Gap between bands 1 and 2 in the continuum model of graphene twisted by 2°

Write wave vectors in the basis of two unit moiré reciprocal vectors, the second 60° anticlockwise of the first, so that G has integer entries and K = (1/3, 1/3). In one valley and in meV, layer 1 has 600 σ·p with p = k + G + K, and layer 2 has 600 σ·p with p = k + G − K. Tunnelling from 2 to 1 is T = Σ (90 + 110 σ·n) exp(iq·r), over q = (−1/3, −1/3), (2/3, −1/3), (−1/3, 2/3), where n is q's direction turned anticlockwise by 90°. Number the bands in order as …, −1, 1, …, continuing from the bare cones. Bound Δ = min E₂(k) − max E₁(k).

Bounds, including those on ‖W‖ and |k| below, are rounded outwards (lower ones down, upper ones up). Percentages and bounds on Δ come from the printed numbers.

T is 90 times one sum of three phases on its diagonal, and 110 times two others off it, and the three sums' squared sizes add up to 9. So W, which is all of H but the kinetic term, has ‖W‖ ≤ 3√(90² + 110²) ≤ 427.

H has no lowest level, so a truncated matrix A gives no bound by itself. In the window |E| < 320, and for |k| ≤ 0.578, an omitted wave keeps a margin d = 600(|G ± K| − 0.578) − 427 − 320. If every d is positive, the omitted block of H − E has an inverse between ±1/d, even while W is being switched on. So by the Schur complement, with N states kept, bands 1 and 2 lie between levels N/2 + 1 and N/2 + 2 of A − R and the same levels of A + R, where R = Σ W|p⟩⟨p|W/d over the omitted states. A bound counts only if it falls inside the window. Where a coarse search puts the edges:

states | least d | E₁ at Γ, in A | certified | E₂ at (0, 1/6), in A | certified
24 | 600(√(7/3) − 0.578) − 747 ≈ −177 | 136.35 | no bound | 154.63 | no bound
48 | 600(√(13/3) − 0.578) − 747 ≈ 155 | 135.37 | [134.1, 136.4] | 153.75 | [152.6, 154.7]
108 | 600(√(25/3) − 0.578) − 747 ≈ 638 | 135.355 | [135.355, 135.356] | 153.724 | [153.723, 153.724]

In A, E₁ is too high with 24 or 48 states, and E₂ is too high with 24 or 48 states. Threefold rotations leave 1/3 of the zone, a polygon with corners Γ = (0, 0), M′ = (1/2, −1/2), M = (0, 1/2), K′ = (2/3, −1/3) and K = (1/3, 1/3).

k | bare cones | E₁ | E₂
Γ | 346, 346 | [135.3, 135.4] | [172.0, 172.1]
M′ | 173, 173 | [54.6, 54.7] | [228.8, 228.9]
K | 0, 346 | [−0.1, 0.1] | [272.2, 272.3]
K′ | 0, 346 | [−0.1, 0.1] | [272.2, 272.3]

A is affine in k. On a triangle, the top Ritz value of A + R in the centre's states up to band 1 is convex, and so greatest at a corner. Six triangles give E₁ ≤ 160.9:

corners | top Ritz value there
Γ, (0, 1/4), (1/6, 1/6) | 153.5, 103.4, 72.5
Γ, M′, (1/3, −1/6) | 160.9, 89.7, 73.8
Γ, K′, K | 160.7, 79.1, 79.1
(0, 1/4), M, (1/6, 1/6) | 97.4, 71.0, 79.7
(1/6, 1/6), M, K | 75.8, 82.5, 11.6
(1/3, −1/6), M′, K′ | 75.8, 82.5, 11.6

For E₂, add to A − R a large multiple of the projector on the centre's states up to band 1. By its rank, the least eigenvalue is still at most the level that bounds E₂. That is concave, and so least at a corner. Six triangles give E₂ ≥ 119.6:

corners | least eigenvalue there
Γ, (0, 1/4), (1/6, 1/6) | 144.9, 143.8, 188.5
Γ, M′, (1/3, −1/6) | 119.6, 166.5, 190.3
Γ, K′, K | 119.7, 203.3, 203.3
(0, 1/4), M, (1/6, 1/6) | 148.7, 201.5, 178.8
(1/6, 1/6), M, K | 182.2, 196.1, 264.9
(1/3, −1/6), M′, K′ | 182.2, 196.1, 264.9

Conversely, E₁ ≥ 135.35505 at Γ and E₂ ≤ 153.70514 at (0, 11/64), found by the bisection below, so Δ ≤ 18.35009. The slack is the distance to that, as a share of its size. Now bisect the worst cell repeatedly, each half keeping its parent's bound if that is better.

triangles | max E₁ ≤ | min E₂ ≥ | Δ ≥ | slack | time
6 + 6 | 160.9 | 119.6 | −41.3 | 325% | 0.2 s
24 + 24 | 139.2 | 149.2 | 10.0 | 46% | 1.1 s
100 + 100 | 135.356 | 153.627 | 18.271 | 0.43% | 4.9 s
100 + 400 | 135.35547 | 153.70472 | 18.34925 | 0.0046% | 12 s

So 18.34925 ≤ Δ ≤ 18.35009 meV. Discarding the cells whose bounds rule them out puts the maximum within 0.0012 of Γ and the minimum within 0.002 of (0, 11/64), up to symmetry, so the gap is indirect.